A conformal image of the disc, of degree 5

The region is the image of |z| < 1 under f = z + z²/4 + z³/12 + z⁴/16 + z⁵/20. Bound the lowest eigenvalue λ of the continuum −∇² with a hard wall.

Bounds are rounded outwards (lower ones down, upper ones up). Gaps and percentages come from the printed bounds.

Here f′ = 1 + z/2 + z²/4 + z³/4 + z⁴/4. As (1 − z)f′ = 1 − z/2 − z²/4 − z⁵/4 has a positive real part, f is close-to-convex and so one-to-one (Kaplan). Pulled back to the disc, with z = r exp(iθ), the problem is −∇²ψ = λ|f′|²ψ. The area is π(1 + 1/8 + 1/48 + 1/64 + 1/80) ≤ 1.17396π, so with j = 2.4048255…, Faber–Krahn gives λ ≥ j²/1.17396 ≥ 4.926. The trial state 1 − r² gives λ ≤ 1/(1/6 + 1/96 + 1/960 + 1/1920 + 1/3360) ≤ 5.589. The torsion function solves −∇²w₁ = |f′|² term by term:

source | term of w₁ | ∫source×w₁/π
1 | (1 − r²)/4 | 53/384
r²/4 | (1 − r⁴)/64 | 0.011661
r⁴/16 | (1 − r⁶)/576 | 0.001470
r⁶/16 | (1 − r⁸)/1024 | 0.000887
r⁸/16 | (1 − r¹⁰)/1600 | 0.000594
r × cos θ | (r − r³)/8 × cos θ | 19/1536
r³/4 × cos θ | (r − r⁵)/96 × cos θ | 0.001567
r⁵/8 × cos θ | (r − r⁷)/384 × cos θ | 0.000475
r⁷/8 × cos θ | (r − r⁹)/640 × cos θ | 0.000319
r²/2 × cos 2θ | (r² − r⁴)/24 × cos 2θ | 7/5760
r⁴/4 × cos 2θ | (r² − r⁶)/128 × cos 2θ | 0.000370
r⁶/8 × cos 2θ | (r² − r⁸)/480 × cos 2θ | 0.000124
r³/2 × cos 3θ | (r³ − r⁵)/32 × cos 3θ | 1/1920
r⁵/4 × cos 3θ | (r³ − r⁷)/160 × cos 3θ | 0.000175
r⁴/2 × cos 4θ | (r⁴ − r⁶)/40 × cos 4θ | 1/4800

The last column adds up to m₁ ≤ 0.16998. The disc with the same torsional rigidity πm₁ has a lower level (Kohler-Jobin), so λ ≥ j²/√(8m₁) ≥ 4.9593. Iterate −∇²wₙ₊₁ = |f′|²wₙ exactly, with mₙ = ∫|f′|²wₙ/π and m₀ = area/π. Then wₙ has the energy m₂ₙ₋₁/m₂ₙ, an upper bound, and the variance m₂ₙ₋₂/m₂ₙ − (m₂ₙ₋₁/m₂ₙ)². From below, Payne–Rayner's (∫ψ)² ≥ (4π/λ)∫ψ² gives λ²ⁿ⁺¹ ≥ 4/m₂ₙ, and Temple can use λ₂ ≥ 9.85, twice Faber–Krahn's bound (Krahn–Szegő).

n | m₂ₙ₋₁ | m₂ₙ | variance | Payne–Rayner | Temple | upper | Temple's gap/upper | time so far
1 | 0.169976452 | 0.0328680040 | 8.973 | 4.9555 | 3.253 | 5.172 | 37% | 3 ms
2 | 0.00655764512 | 0.00131505155 | 0.13 | 4.9730 | 4.960 | 4.987 | 0.54% | 10 ms
3 | 0.000263963555 | 5.29935362×10⁻⁵ | 0.004442 | 4.9754 | 4.98013 | 4.981052 | 0.019% | 40 ms

The best mixtures of the first two, three and four iterates put λ in [4.969, 4.982], [4.980798, 4.980837] and [4.980834, 4.980835]. Against the last upper bound, Faber–Krahn is 1.1% too low, and Kohler-Jobin 0.43%.